Rotational levels of ⁸⁵Rb⁷⁹Br up to J = 80

For the ¹Σ⁺ state of ⁸⁵Rb⁷⁹Br, let ρ = r/(3.026 Å) > 0 be the scaled bond length and z = 1 − 1/ρ. At rotational quantum number J, in cm⁻¹,

H_J = 0.04501(−d²/dρ² + J(J + 1)/ρ²) + V, V = 151100z² − 210000z³ − 74000z⁴ − 382000z⁵ + 11000000z⁶.

The constant B = 0.04501 belongs to the reduced mass 40.903 u. V was fitted to CCSD(T)/def2-TZVPP energies from 2.77 to 3.41 Å (rms error 0.4 cm⁻¹ about its unrounded minimum) and made to keep a single well outside that range; the rounded numbers define H_J.

Bound the lowest eigenvalue E(J) for J ≤ 80, and the rotational constant B₀ = 0.04501⟨1/ρ²⟩ of the J = 0 state. All claims are about this model, not about experiment.

Bounds, including the coefficients of linear ones, the range of B₀'s percentage change and any figure marked "at least", are rounded outwards (lower ones down, upper ones up). Gaps and percentages come from the printed numbers.

By Sturm's theorem V ≥ 120180z² for all z < 1. The right side is Kratzer's potential, 120180/ρ² − 240360/ρ + 120180. Its 1/ρ² term joins the centrifugal one, leaving a Coulomb problem at any J. With g = 120180/0.04501 = 2670073.32 and n = ½ + √(g + (J + ½)²),

E(J) ≥ 120180·(1 − g/n²).

At J = 0, n = 1634.535975 and E ≥ 73.5; at J = 80, n = 1636.517594 and E ≥ 364.2. The curve 120000z², also under V and with its own g = 2666074.21, gives a lower bound β on the next level when n is raised by 1.

Trial functions ρ^p exp(−bρ) have rational moments. For J = 0 take p = 1832.05 and b = 1830, so that (3664.1 − k)⟨zᵏ⁺¹⟩ = (4.1 − 2k)⟨zᵏ⟩ + k⟨zᵏ⁻¹⟩ and ⟨z⟩ = 0.00112, ⟨z²⟩ = 0.000273634, ⟨z³⟩ = 6.186×10⁻⁷, ⟨z⁴⟩ = 2.24×10⁻⁷, ⟨z⁵⟩ = 4.37×10⁻¹⁰ and ⟨z⁶⟩ = 3.05×10⁻¹⁰. The kinetic energy is 0.04501·1830²/3663.1 = 41.1493 and ⟨V⟩ = 41.3461 − 0.1299 − 0.0166 − 0.0002 + 0.0034. The sum ε, rounded up below, is an upper bound, and with the variance σ² Temple's lower bound is ε − σ²/(β − ε).

J | Kratzer's bound | p | b | ε | σ² | β | Temple's bound
0 | 73.5 | 1832.05 | 1830 | 82.353 | 5.43 | 220.1 | 82.312
20 | 92.4 | 1832.3 | 1830 | 101.217 | 5.43 | 239 | 101.177
40 | 147.2 | 1828.9 | 1826 | 155.988 | 5.47 | 293.7 | 155.948
60 | 237.8 | 1827.04 | 1823 | 246.586 | 5.46 | 384.2 | 246.546
80 | 364.2 | 1825.6 | 1820 | 372.881 | 5.44 | 510.3 | 372.841

At J = 80 the gap between the bounds, relative to the rotational energy 290.5, is 3.0% with Kratzer's curve (200 ms) and 0.014% with Temple's (70 ms, given β). Mixing in the powers ρ^(p−2) to ρ^(p+2) gives [372.869719, 372.869734], or 5.2×10⁻⁶% (4 ms, given β, p and b), and with ρ^(p−4) to ρ^(p+4) the gap is 3.4×10⁻⁷% (9 ms). Those nine functions give 82.341130 ≤ E(0) ≤ 82.341131, 101.205889 ≤ E(20) ≤ 101.205890, 155.976654 ≤ E(40) ≤ 155.976655, 246.574738 ≤ E(60) ≤ 246.574739 and 372.869731 ≤ E(80) ≤ 372.869732.

H_J is linear in λ = J(J + 1), so E is a minimum of linear functions and concave in λ. It lies above the chord from λ = 0 to 6480, and below the line given by the J = 0 trial function, whose ⟨1/ρ²⟩ is 3660²/(3664.1·3663.1). For all 81 values of J at once,

82.341 + 0.0448346λ ≤ E(J) ≤ 82.353 + 0.0449216λ.

At J = 40 (λ = 1640) this reads 155.869744 ≤ E ≤ 156.024424. The chord loses 0.11 there, against 8.8 for Kratzer's curve.

B₀ is the slope at λ = 0, so it lies between the slopes of the chords on either side. The operator is just as well defined for the unphysical λ = ±¼. Thirteen functions give E ≥ 82.32989986153 at λ = −¼, E ≤ 82.34113029584 at 0 and E ≥ 82.35236072845 at ¼, so 0.0449217304 ≤ B₀ ≤ 0.0449217373. Zero-point motion thus changes the rotational constant of ⁸⁵Rb⁷⁹Br by −0.1962% to −0.1960%. Dunham's first-order estimate, with ω = 2√(0.04501·151100) and a₁ = −210000/151100 − 2, is B + 3B²(1 + a₁)/ω = 0.044921939, too high by at least 2.0×10⁻⁷.

Concavity also makes the rigid rotor E(0) + B₀λ an upper bound. Its certified excess, beside the usual centrifugal estimate (0.04501²/151100)λ², is:

J | excess | estimate
20 | [0.0023667, 0.0023717] | 0.00236511
40 | [0.036112, 0.036127] | 0.0360613
60 | [0.179924, 0.179952] | 0.179604
80 | [0.564210, 0.564258] | 0.56299

At J = 80 the estimate is too low by at least 0.0012.

Gaps and ratios use the printed bounds unless stated. Intermediate decimals and uncertified values are each rounded from full precision.